Proving Temple's hypothesis for ¹A₁, ³A₁ and ³E in HeH₄⁴⁺ (square pyramid, R = 2 bohr)

Two electrons move in the continuum around fixed nuclei: He is the apex of a square pyramid with every edge R, and H(1), H(2), H(3) and H(4) go round its base, where R = 2. In atomic units Ĥ = h₁ + h₂ + 1/r₁₂, with h = −∇²/2 − 2/r_He − 1/r_H(1) − 1/r_H(2) − 1/r_H(3) − 1/r_H(4). Energies omit the nuclear repulsion, 4·1/2 + 4·2/2 + 2·1/2.828 ≈ 6.707. The point group is C4v, with He at (0, 0, 0.94) and H(1) at (1.41, 0, −0.47) and the others placed by symmetry. In each of the sectors ¹A₁ (totally symmetric), ³A₁ and ³E (transforming like x), the levels are E₀ ≤ E₁ ≤ …, with each multiplet counted once. How much repulsion must a bound on E₁ keep for Temple's inequality to bound E₀?

Bounds are rounded outwards (lower ones and ρ down, upper ones up). Gaps and widths come from the printed numbers, and the gaps are rounded up.

For a normalized ψ of K symmetrized correlated Gaussians, λ = ⟨Ĥ⟩ is an upper bound and r = (Ĥ − λ)ψ is the residual. If λ < ρ ≤ E₁, then (Ĥ − E₀)(Ĥ − ρ) ≥ 0, which gives Temple's E₀ ≥ λ − ‖r‖²/(ρ − λ). Even with half its kinetic energy, h is certified to stay above −6.8. So with T the electrons' kinetic energy and any s > 0, Ĥ + c ≥ (T + s)/2 for c = 13.6 + s/2. Dividing the product by Ĥ + c discounts the residual's short wavelengths, and gives the weighted bound E₀ ≥ λ − μ(ρ + c)/(ρ − λ) for a certified μ ≥ 2⟨r|(T + s)⁻¹|r⟩. Both norms are rounded up far enough to cover the rounding of λ.

The states of h below −0.81 are counted by the eigenvalues above 1 of its Birman–Schwinger kernel. Expanding that in 1925 Sturmians, with a bound on the rest, shows that eigenvalue number 30 is at most 0.968, so there are only 29: 9×a₁ + 7×e + 3×b₁ + 3×b₂. Gaussian orbitals |i⟩ approximate those, and 3×a₁ + b₁ + e + b₂ more, marked °, allow for correlation. Bounds on their residuals prove h ≥ Σ eᵢ|i⟩⟨i| − 0.81(1 − P), where P projects on all 36. These are the main ones used below, with their radius about the centre of charge, their mean inverse distance from each kind of centre (which shows where they sit) and their e:

orbital | √⟨r²⟩ | ⟨1/r_He⟩ | ⟨1/r_H(1)⟩ | e
1a₁ | 1.17 | 1.86 | 0.55 | −4.078
2a₁ | 1.54 | 0.87 | 0.67 | −2.964
1e | 1.72 | 0.59 | 0.67 | −2.672
3a₁ | 2.4 | 0.62 | 0.44 | −1.923
2e | 2.2 | 0.60 | 0.47 | −1.749
4a₁ | 2.3 | 0.53 | 0.47 | −1.739
5a₁ | 3.0 | 0.52 | 0.37 | −1.470
3e | 3.3 | 0.37 | 0.37 | −1.377
6a₁ | 3.5 | 0.40 | 0.36 | −1.152
7a₁ | 4.0 | 0.36 | 0.30 | −1.093
6e | 4.3 | 0.33 | 0.28 | −1.000
10a₁° | 3.0 | 0.73 | 0.54 | −0.651
8e° | 3.0 | 0.79 | 0.51 | −0.517
12a₁° | 3.0 | 1.34 | 0.47 | −0.329

Without repulsion a configuration has its bare energy, the sum of its e. A state with an electron outside P is only known to lie above −4.078 − 0.81 = −4.888, a ceiling on every bound from these orbitals. Bazley's projection restores part of the repulsion: by Cauchy–Schwarz, 1/r₁₂ is at least the operator that is (Q r₁₂ Q)⁻¹ on a set Q of configurations and 0 elsewhere, so that replacement lowers every level. A bound is set either by an eigenvalue of the matrix inside Q or by something left outside. Q starts from the lowest two configurations. Each later step adds the lowest one outside if that holds the bound down, and otherwise the one that gains most at that step. The first few give a certificate: with their bare energies D on a diagonal and a rounded matrix M ≥ Q r₁₂ Q, completing squares in D + M⁻¹ − x leaves as many negative ones as there are eigenvalues below x. That is done with the exact M⁻¹ and shown rounded, without terms under 0.0005, and rounding M and x can leave it a little below the table's row for the same configurations. The conclusions use each table's last row, and not these short certificates. Each table also shows how far below λ the two bounds on E₀ fall with that ρ, rounded up.

¹A₁ has 12·13/2 (a₁⊗a₁) + 8·9/2 (e⊗e) + 4·5/2 (b₁⊗b₁) + 4·5/2 (b₂⊗b₂) = 134 configurations. With K = 128 (70 s), λ = −7.1595866, ‖r‖² = 0.0881, s = 2, c = 14.6 and μ = 6.76×10⁻⁶.

added to Q | its bare energy | ρ set by | ρ | ρ − λ | Temple gap | weighted gap
nothing |  | 1a₁ 2a₁ | −7.042 | 0.1175866 | 0.750 | 0.0004346
(1a₁)² | −4.078 − 4.078 = −8.156 | 1a₁ 2a₁ | −7.042 | 0.1175866 | 0.750 | 0.0004346
1a₁ 2a₁ | −4.078 − 2.964 = −7.042 | Q's matrix | −6.387 | 0.7725866 | 0.115 | 0.0000719
1a₁ 4a₁ | −4.078 − 1.739 = −5.817 | Q's matrix | −6.373 | 0.7865866 | 0.113 | 0.0000708
1a₁ 5a₁ | −4.078 − 1.470 = −5.548 | Q's matrix | −6.360 | 0.7995866 | 0.111 | 0.0000697
(1e)² | −2.672 − 2.672 = −5.344 | Q's matrix | −6.354 | 0.8055866 | 0.110 | 0.0000692
1a₁ 12a₁° | −4.078 − 0.329 = −4.407 | Q's matrix | −6.349 | 0.8105866 | 0.109 | 0.0000689
all 134 |  | Q's matrix | −6.295 | 0.8645866 | 0.102 | 0.0000650

Dropping the repulsion already gives ρ > λ. For the first three, with x = −6.374:

rows of M | rows of M⁻¹, to four decimals | diagonal of D + M⁻¹ − x
1.183  −0.343  0.032 | 0.8980  0.1835  0.0177 | −0.8840
−0.343  1.718  −0.407 | 0.1835  0.6420  0.0985 | −0.0260
0.032  −0.407  2.594 | 0.0177  0.0985  0.4007 | 0.9577

The quadratic form is about 0.958(v₃ + 0.018v₁ + 0.103v₂)² − 0.884(v₁ − 0.205v₂)² + 0.0012v₂². Outside Q nothing is below 1a₁ 3a₁ at −6.001, so E₁ ≥ −6.374, against the table's −6.373.

³A₁ has 12·11/2 (a₁⊗a₁) + 8·7/2 (e⊗e) + 4·3/2 (b₁⊗b₁) + 4·3/2 (b₂⊗b₂) = 106 configurations. With K = 128 (67 s), λ = −6.5051927, ‖r‖² = 0.107, s = 5, c = 16.1 and μ = 9.11×10⁻⁶.

added to Q | its bare energy | ρ set by | ρ | ρ − λ | Temple gap | weighted gap
nothing |  | 1a₁ 3a₁ | −6.001 | 0.5041927 | 0.213 | 0.0001825
1a₁ 2a₁ | −4.078 − 2.964 = −7.042 | 1a₁ 3a₁ | −6.001 | 0.5041927 | 0.213 | 0.0001825
1a₁ 3a₁ | −4.078 − 1.923 = −6.001 | 1a₁ 4a₁ | −5.817 | 0.6881927 | 0.156 | 0.0001362
1a₁ 4a₁ | −4.078 − 1.739 = −5.817 | Q's matrix | −5.567 | 0.9381927 | 0.115 | 0.0001023
1a₁ 7a₁ | −4.078 − 1.093 = −5.171 | Q's matrix | −5.559 | 0.9461927 | 0.114 | 0.0001015
1a₁ 10a₁° | −4.078 − 0.651 = −4.729 | Q's matrix | −5.557 | 0.9481927 | 0.113 | 0.0001013
1a₁ 6a₁ | −4.078 − 1.152 = −5.230 | Q's matrix | −5.553 | 0.9521927 | 0.113 | 0.0001010
all 106 |  | Q's matrix | −5.535 | 0.9701927 | 0.111 | 0.0000993

Dropping the repulsion already gives ρ > λ. For the first three, with x = −5.57:

rows of M | rows of M⁻¹, to four decimals | diagonal of D + M⁻¹ − x
2.06  −0.11  −0.32 | 0.4961  0.0240  0.0601 | −0.9759
−0.11  2.32  −0.02 | 0.0240  0.4322  0.0062 | 0.0012
−0.32  −0.02  2.65 | 0.0601  0.0062  0.3847 | 0.1377

The quadratic form is about −0.976(v₁ − 0.025v₂ − 0.062v₃)² + 0.141(v₃ + 0.054v₂)² + 0.0014v₂². Outside Q nothing is below 1a₁ 5a₁ at −5.548, so E₁ ≥ −5.57, against the table's −5.567.

³E has 12·8 (a₁⊗e) + 8·4 (e⊗b₁) + 8·4 (e⊗b₂) = 160 configurations. With K = 256 (140 s), λ = −6.2276273, ‖r‖² = 0.0540, s = 5, c = 16.1 and μ = 4.20×10⁻⁶.

added to Q | its bare energy | ρ set by | ρ | ρ − λ | Temple gap | weighted gap
nothing |  | 1a₁ 2e | −5.827 | 0.4006273 | 0.135 | 0.0001077
1a₁ 1e | −4.078 − 2.672 = −6.750 | 1a₁ 2e | −5.827 | 0.4006273 | 0.135 | 0.0001077
1a₁ 2e | −4.078 − 1.749 = −5.827 | 2a₁ 1e | −5.636 | 0.5916273 | 0.0913 | 0.0000743
2a₁ 1e | −2.964 − 2.672 = −5.636 | 1a₁ 3e | −5.455 | 0.7726273 | 0.0699 | 0.0000579
1a₁ 3e | −4.078 − 1.377 = −5.455 | Q's matrix | −5.384 | 0.8436273 | 0.0641 | 0.0000534
1a₁ 6e | −4.078 − 1.000 = −5.078 | Q's matrix | −5.378 | 0.8496273 | 0.0636 | 0.0000531
1a₁ 8e° | −4.078 − 0.517 = −4.595 | Q's matrix | −5.372 | 0.8556273 | 0.0632 | 0.0000527
all 160 |  | Q's matrix | −5.355 | 0.8726273 | 0.0619 | 0.0000518

Dropping the repulsion already gives ρ > λ. For the first three, with x = −5.387:

rows of M | rows of M⁻¹, to four decimals | diagonal of D + M⁻¹ − x
2.12  −0.22  −0.11 | 0.4777  0.0464  0.0234 | −0.8853
−0.22  2.30  −0.07 | 0.0464  0.4397  0.0151 | −0.0003
−0.11  −0.07  2.38 | 0.0234  0.0151  0.4217 | 0.1727

The quadratic form is about −0.885(v₁ − 0.052v₂ − 0.026v₃)² + 0.173(v₃ + 0.094v₂)² + 0.0006v₂². Outside Q nothing is below 1a₁ 3e at −5.455, so E₁ ≥ −5.455.

Below, E₀ is enclosed by λ and the smallest gap. Separate Ritz calculations bound E₁ from above. The width of E₀'s enclosure is given relative to the ionization energy (the ion's ground energy, from a separate trial function, less this level's upper bound: −4.076 + 7.159 = 3.083 for ¹A₁, −4.076 + 6.505 = 2.429 for ³A₁, −4.076 + 6.227 = 2.151 for ³E).

sector | leading configurations of E₀ → E₁ (uncertified) | E₀ | width | E₁ | E₁ − E₀
¹A₁ | (1a₁)² (89%) → 1a₁ 2a₁ (86%) | [−7.1596516, −7.1595866] | 0.0021% | [−6.295, −6.235] | [0.864, 0.925]
³A₁ | 1a₁ 2a₁ (98%) → 1a₁ 3a₁ (96%) | [−6.5052920, −6.5051927] | 0.0041% | [−5.535, −5.522] | [0.970, 0.984]
³E | 1a₁ 1e (98%) → 1a₁ 2e (93%) | [−6.2276791, −6.2276273] | 0.0024% | [−5.355, −5.335] | [0.872, 0.893]

The second Ritz value of ψ's Gaussians, −6.224 in ¹A₁, −5.497 in ³A₁ and −5.285 in ³E, is above E₁ and would be a false ρ. The lowest triplet is ³A₁, as the same methods give ³E ≥ −6.2276791, ³B₁ ≥ −5.650, ³B₂ ≥ −5.335 and at least −4.888 in every other sector.